Magnetization steps of spins 1/2 on a rectified hexagonal prism

All 18 sites have spin s = 1/2. H = Σ J Sᵢ·Sⱼ over 36 bonds:
J = 1 on the path 1–2–…–18, 1–3, 1–9, 1–10, 2–11, 2–14, 3–5, 4–8, 4–9, 5–7, 6–15, 6–16, 7–18, 8–18, 10–12, 11–14, 12–17, 13–15, 13–17, 16–18
Bound the lowest energy E(S) of each total spin. With M the total Sᶻ, which M are provably the ground state's in H − hM?

Bounds on E(S) are rounded outwards (lower ones down, upper ones up). Gaps, steps and percentages come from the printed numbers.

The polarized state has E(9) = 36×0.25 = 9. A magnon Σ uᵢS⁻ᵢ lowers this by ε if εuᵢ = Σⱼ J sⱼ(uᵢ − uⱼ). Here Σⱼ J sⱼ is 2 on every site, which leads to ε(ε − 1/2)²(ε − 1)(ε − 3/2)⁴(ε − 2)(ε − 5/2)²(ε − 3)⁷ = 0. The largest ε is 3 (7-fold). Magnons are bosons whose hard cores and SᶻSᶻ repulsion (J > 0) only raise the energy, so E(9 − k) ≥ 9 − 3k, and ε is the saturation field. A mode with this ε has u = 1 on {1,11} and −1 on {2,10}, and 0 elsewhere. Others live on {4,5,7,8} and {13,15,16,17}. No bond joins these sets, so the bound is attained for k ≤ 3, and M jumps by at least 3 at h = 3.

For S = 4, split H − 3M into solvable pieces and their symmetry images, whose minima add up to a lower bound. S(A) sums the spins on the sites A. M′ is a piece's own M:
  0.5 S(1,2,3)² − 1.5M′ is least at spin 1/2: 0.5×0.75 − 1.5×(1/2) = −0.375 [12 images]
The pieces' fields total 2×1.5 = 3 on every site. Subtract the squares' s(s+1) terms, 13.5. The sum is −12×0.375 − 13.5 = −18, so at M = S, E(S) ≥ −18 + 3S.

A moment bound minimizes ⟨H⟩ requiring only ⟨O†O⟩ ≥ 0 for spin polynomials O of a given degree (at degree 3, scalars and vectors on connected sites), and that S² acts as S(S+1) in the moments used. From degree 2 it also uses two facts about a sector's lowest state: ⟨[H, Sᵢ·Sⱼ×Sₖ]⟩ = 0, and ⟨[O, [H, O]]⟩ ≥ 0 for O = Σ c Sᵢ·Sⱼ. At S = 4 the sizes are 13 (<0.1 s), 462 (2 s) and 1887 (8 s) moments. Certified bounds on E(S), with the pieces retuned for each S:
S | multiplets | magnons ≥ | pieces ≥ | degree 1 ≥ | degree 2 ≥ | degree 3 ≥ | trial ≤
8 | 17 | 6.000 | 6.000 | −1.501 | 5.640 | 5.963 | 6.000
7 | 135 | 3.000 | 3.000 | −4.167 | 2.404 | 2.885 | 3.000
6 | 663 | 0.000 | 0.000 | −6.501 | −0.585 | −0.117 | 0.000
5 | 2244 | −3.000 | −3.000 | −8.501 | −3.183 | −2.870 | −2.671
4 | 5508 | −6.000 | −6.000 | −10.167 | −5.316 | −5.092 | −4.784
3 | 9996 | −9.000 | −9.000 | −11.501 | −6.961 | −6.708 | −6.493
2 | 13,260 | −12.000 | −9.000 | −12.501 | −7.976 | −7.641 | −7.253
1 | 11,934 | −15.000 | −9.000 | −13.167 | −8.489 | −8.132 | −7.793
0 | 4862 | −18.000 | −9.000 | −13.501 | −8.667 | −8.314 | −8.064

Relative to the spectrum's width, about 9 + 8.064 = 17.064, the worst gaps to the trial energies are 58% for magnons (at S = 0), 15% for pieces (at S = 3), 44% for degree 1 (at S = 8), 4.2% for degree 2 (at S = 2) and 2.3% for degree 3 (at S = 2).

M = S is lowest wherever its trial energy − hS is below the lower bound − hS′ of every other spin S′. That proves these steps below saturation:
  M = 3 between h = −6.493 + 7.641 = 1.148 and −5.092 + 6.493 = 1.401
  M = 5 between h = −2.671 + 5.092 = 2.421 and 0 + 2.671 = 2.671
  M = 6 between h = 0 + 2.87 = 2.87 and 3 + 0 = 3
The widest of these, at 1/3 of the full M, spans 8.4% of the saturation field. The table leaves M = 0, 1, 2 and 4 undecided.